Be³⁺ in a spherical cavity with a screening cloud: hypervirial bounds

In atomic units, H = −½∇² − 4/r + 9 − 12r² acts in the 3D continuum region r < 0.5, with ψ = 0 at r = 0.5. The terms after the first two are the potential of a uniform cloud of charge −3 that fills the ball. Use moments of the density to locate E, the second level with ℓ = 1, and its force on the wall at r = R = 0.5, meaning −∂E/∂R at fixed potential. Levels are counted within that sector.

Bounds, including intermediate ones, are rounded outwards (lower ones down, upper ones up). Gaps come from the printed numbers.

With r = ½x and e = ½E, u = r × (radial function) obeys −u″ + Qu = eu, where Q = 2/x² − 4/x + 9/2 − (3/2)x². Let ∫u² dx = 1 and w = u′(1)². For g(0) = 0, the commutator with g∂ + ∂g gives ⟨Dg⟩ = g(1)w, where Dg = ½g‴ + 2(e − Q)g′ − Q′g. So
  g = x: w = 2e + 4⟨1/x⟩ − 9 + 6⟨x²⟩
  g = x²: w = 4e⟨x⟩ − 4⟨1/x⟩ + 12 − 18⟨x⟩ + 9⟨x³⟩
  g = x³: w = 6e⟨x²⟩ − 5 + 20⟨x⟩ − 27⟨x²⟩ + 12⟨x⁴⟩
  g = x⁴: w = 8e⟨x³⟩ + 28⟨x²⟩ − 36⟨x³⟩ + 15⟨x⁵⟩
  g = x⁵: w = 10e⟨x⁴⟩ + 14⟨x²⟩ + 36⟨x³⟩ − 45⟨x⁴⟩ + 18⟨x⁶⟩
  g = x⁶: w = 12e⟨x⁵⟩ + 40⟨x³⟩ + 44⟨x⁴⟩ − 54⟨x⁵⟩ + 21⟨x⁷⟩
  g = x⁷: w = 14e⟨x⁶⟩ + 81⟨x⁴⟩ + 52⟨x⁵⟩ − 63⟨x⁶⟩ + 24⟨x⁸⟩
  g = x⁸: w = 16e⟨x⁷⟩ + 140⟨x⁵⟩ + 60⟨x⁶⟩ − 72⟨x⁷⟩ + 27⟨x⁹⟩
If Dg > 0 inside and g(1) ≤ 0, the two sides have opposite signs, so no level has that e. Dg is linear in e, so checking two energies excludes all between. The windows below are placed knowing the levels, from local-energy bounds.

g = x − 46x³ + 62x⁴ + 273x⁵ − 740x⁶ + 635x⁷ − 185x⁸ has g(1) = 0 and
  x·Dg = e(2x − 276x³ + 496x⁴ + 2730x⁵ − 8880x⁶ + 8890x⁷ − 2960x⁸) + 4 + 221x − 920x² + 6806x³ − 22004x⁴ + 6038x⁵ + 48010x⁶ − 46191x⁷ − 2220x⁸ + 15240x⁹ − 4995x¹⁰.
At e = 26 that is 4 + 273x − 920x² − 370x³ − 9108x⁴ + 77018x⁵ − 182870x⁶ + 184949x⁷ − 79180x⁸ + 15240x⁹ − 4995x¹⁰, which stays above 0.92 on 0 < x < 1, coming closest near x = 0.69.
At e = 33 that is 4 + 287x − 920x² − 2302x³ − 5636x⁴ + 96128x⁵ − 245030x⁶ + 247179x⁷ − 99900x⁸ + 15240x⁹ − 4995x¹⁰, which stays above 0.47 on 0 < x < 1, coming closest near x = 0.34.
This excludes 26 ≤ e ≤ 33.

g = 3x − 35x² + 364x³ − 1975x⁴ + 5103x⁵ − 6610x⁶ + 4178x⁷ − 1028x⁸ has g(1) = 0 and
  x·Dg = e(6x − 140x² + 2184x³ − 15800x⁴ + 51030x⁵ − 79320x⁶ + 58492x⁷ − 16448x⁸) + 152 − 2267x + 7910x² + 6332x³ − 9907x⁴ − 177689x⁵ + 400651x⁶ − 233040x⁷ − 64794x⁸ + 100272x⁹ − 27756x¹⁰.
At e = 37 that is 152 − 2045x + 2730x² + 87140x³ − 594507x⁴ + 1710421x⁵ − 2534189x⁶ + 1931164x⁷ − 673370x⁸ + 100272x⁹ − 27756x¹⁰, which stays above 1.9 on 0 < x < 1, coming closest near x = 0.76.
At e = 40 that is 152 − 2027x + 2310x² + 93692x³ − 641907x⁴ + 1863511x⁵ − 2772149x⁶ + 2106640x⁷ − 722714x⁸ + 100272x⁹ − 27756x¹⁰, which stays above 1 on 0 < x < 1, coming closest near x = 0.36.
This excludes 37 ≤ e ≤ 40.

Local-energy bounds show that the second level is the only one between e = 40 and 83, with the next Δ ≈ 57.9 higher. For each degree of g, linear programs extend chains of excluded windows inwards from those two values until the steps become small, each aimed part of the way to the known level and checked exactly. On what is left, any g with g(1) = 1 puts w between the extremes of Dg.
degree | new windows | e ≥ | e ≤ | gap/Δ | w ≥ | w ≤ | seconds
4 | 0 | 40 | 83 | 0.74 | – | – | 0.05
6 | 0 | 40 | 83 | 0.74 | – | – | 0.07
8 | 1 | 40 | 83 | 0.74 | – | – | 0.1
10 | 6 | 51 | 83 | 0.55 | – | – | 0.3
12 | 17 | 53.4 | 55.1 | 0.029 | 109.6 | 112.9 | 0.7
14 | 14 | 54.07 | 54.23 | 0.0028 | 110.88 | 111.19 | 0.8
16 | 12 | 54.1285 | 54.1375 | 1.6e-4 | 110.988 | 111.007 | 0.9
The best of these give 108.257 ≤ E ≤ 108.275, and the force w/(2R³) = w/0.25 lies between 443.952 and 444.028.

The eigenfunction has e ≈ 54.1, ⟨1/x⟩ ≈ 2.414, ⟨x⟩ ≈ 0.5360 and ⟨x²⟩ ≈ 0.3458 (uncertified), so the first relation reads w ≈ 108.2 + 9.7 − 9.0 + 2.1 ≈ 111.